Three spinless fermions in a harmonic trap with a barrier, in one dimension

Three spinless fermions (ħ = m = 1) move in the continuum on the whole line, in the potential v(x) = 0.125x² + 3 exp(−x²). They have the softened dipolar repulsion w(r) = 0.5/(r² + 0.5625)^(3/2). E is the lowest level, and E′ the second level.

Bounds, including those on orbital energies and Onsager's cost, are rounded outwards (lower ones down, upper ones up). Gaps come from the printed numbers.

Cutting the line at ±8 with Neumann conditions can only lower E, and v ≥ 8.000 outside. With one, two or three particles out there, their repulsion dropped and the rest bounded as below, the energy is at least 2.193 + 8.000 = 10.193, 1.080 + 2 × 8.000 = 17.080 or 3 × 8.000 = 24.000. So a lower bound for |x| < 8 holds on the whole line, up to 10.193.

Inside the cuts, orbitals 1 to 7 have energies of at least 1.0808, 1.1020, 2.0389, 2.1316, 2.8739, 3.1111, 3.7037. Dropping w gives E ≥ 1.0808 + 1.1020 + 2.0389 = 4.2217.

Onsager: w is positive definite, so the three particles with countercharges 0.5, 0.3 and 0.5 at −2.75, 0 and 2.75 have energy ≥ 0, self-terms included. In place of their repulsion, v gains 0.5w(|x + 2.75|) + 0.3w(|x|) + 0.5w(|x − 2.75|), at a cost of ½(3 + 0.5² + 0.3² + 0.5²)w(0) + 0.3w(2.75) + 0.25w(5.5) ≤ 2.135. The new levels inside the cuts give E ≥ 1.347 + 1.376 + 2.292 − 2.135 = 2.880, worse than dropping w.

A preliminary trial state gives E ≤ 4.4. Bazley's inequality w ≥ P[P(w + c)⁻¹P]⁻¹P − c holds for any projection P and shift c > 0. If P keeps the orbital products with energy under the cutoff 4.4 + 3c, all others stay at or above 4.4, and a finite matrix gives the bound. Projected singly, the pairs in the orbitals (1,2,3), even or odd under exchange, would trade means for harmonic means:
pair | number | ⟨w⟩ | 1/⟨1/(w + 0.2)⟩ − 0.2
(1,2) odd | 1 | 0.285 − 0.275 ≈ 0.010 | 0.010
(1,3) odd | 1 | 0.174 − 0.092 ≈ 0.082 | 0.048
(2,3) odd | 1 | 0.174 − 0.084 ≈ 0.090 | 0.053
First order is about 4.2217 + 0.010 + 0.082 + 0.090 ≈ 4.404. The cutoff 5 keeps two states and gives 4.351. The best trial state's main configurations in the first eight orbitals have these uncertified weights.
orbitals | energy | in that matrix's lowest state | in the best trial state
(1,2,3) | 1.0808 + 1.1020 + 2.0389 = 4.2217 | 1.0000 | 0.9946
(1,2,5) | 1.0808 + 1.1020 + 2.8739 = 5.0567 | left out | 0.0017
(1,4,5) | 1.0808 + 2.1316 + 2.8739 = 6.0863 | left out | 0.0008
(1,2,7) | 1.0808 + 1.1020 + 3.7037 = 5.8865 | left out | 0.0006
(2,3,5) | 1.1020 + 2.0389 + 2.8739 = 6.0148 | left out | 0.0005
(1,3,4) | 1.0808 + 2.0389 + 2.1316 = 5.2513 | left out | 0.0004
(2,4,6) | 1.1020 + 2.1316 + 3.1111 = 6.3447 | left out | 0.0004
all others | – | under 0.0005 | 0.0010

Rayleigh–Ritz with walls at ±8 gives upper bounds, and gaps are relative to w's effect, 0.172.
c | cutoff | Neumann states | lower | upper | gap | time
0.2 | 5 | 2 | 4.351 | 4.404 | 31% | 90 ms
0.5 | 5.9 | 7 | 4.371 | 4.401 | 17% | 0.11 s
1 | 7.4 | 30 | 4.385 | 4.396 | 6.4% | 0.097 s
2 | 10.4 | 125 | 4.3913 | 4.3942 | 1.7% | 0.17 s
3 | 13.4 | 329 | 4.3926 | 4.3938 | 0.70% | 0.25 s
5 | 19.4 | 1063 | 4.39329 | 4.39354 | 0.15% | 1.6 s
So 4.39329 ≤ E ≤ 4.39354. The trial state has ⟨Σw⟩ ≈ 0.162 and largest natural occupations 0.999, 0.999, 0.998, 0.002.

The same method encloses the other states.
state | bound without w (inside the cuts) | main orbitals and weight | lower | upper | minus E
second level | 4.3144 | (1,2,4), 99% | 4.48496 | 4.48521 | [0.09142, 0.09192]
third level | 5.0567 | (1,2,5), 99% | 5.22031 | 5.22053 | [0.82677, 0.82724]

Other repulsions give:
w | E | E′ − E
0.05/(r² + 0.5625)^(3/2) | [4.23991, 4.23994] | [0.09255, 0.09261]
0.125/(r² + 0.5625)^(3/2) | [4.26658, 4.26669] | [0.09236, 0.09259]
0.25/(r² + 0.5625)^(3/2) | [4.30991, 4.31026] | [0.09189, 0.09261]
0.75/(r² + 0.5625)^(3/2) | [4.4707, 4.4727] | [0.0889, 0.0929]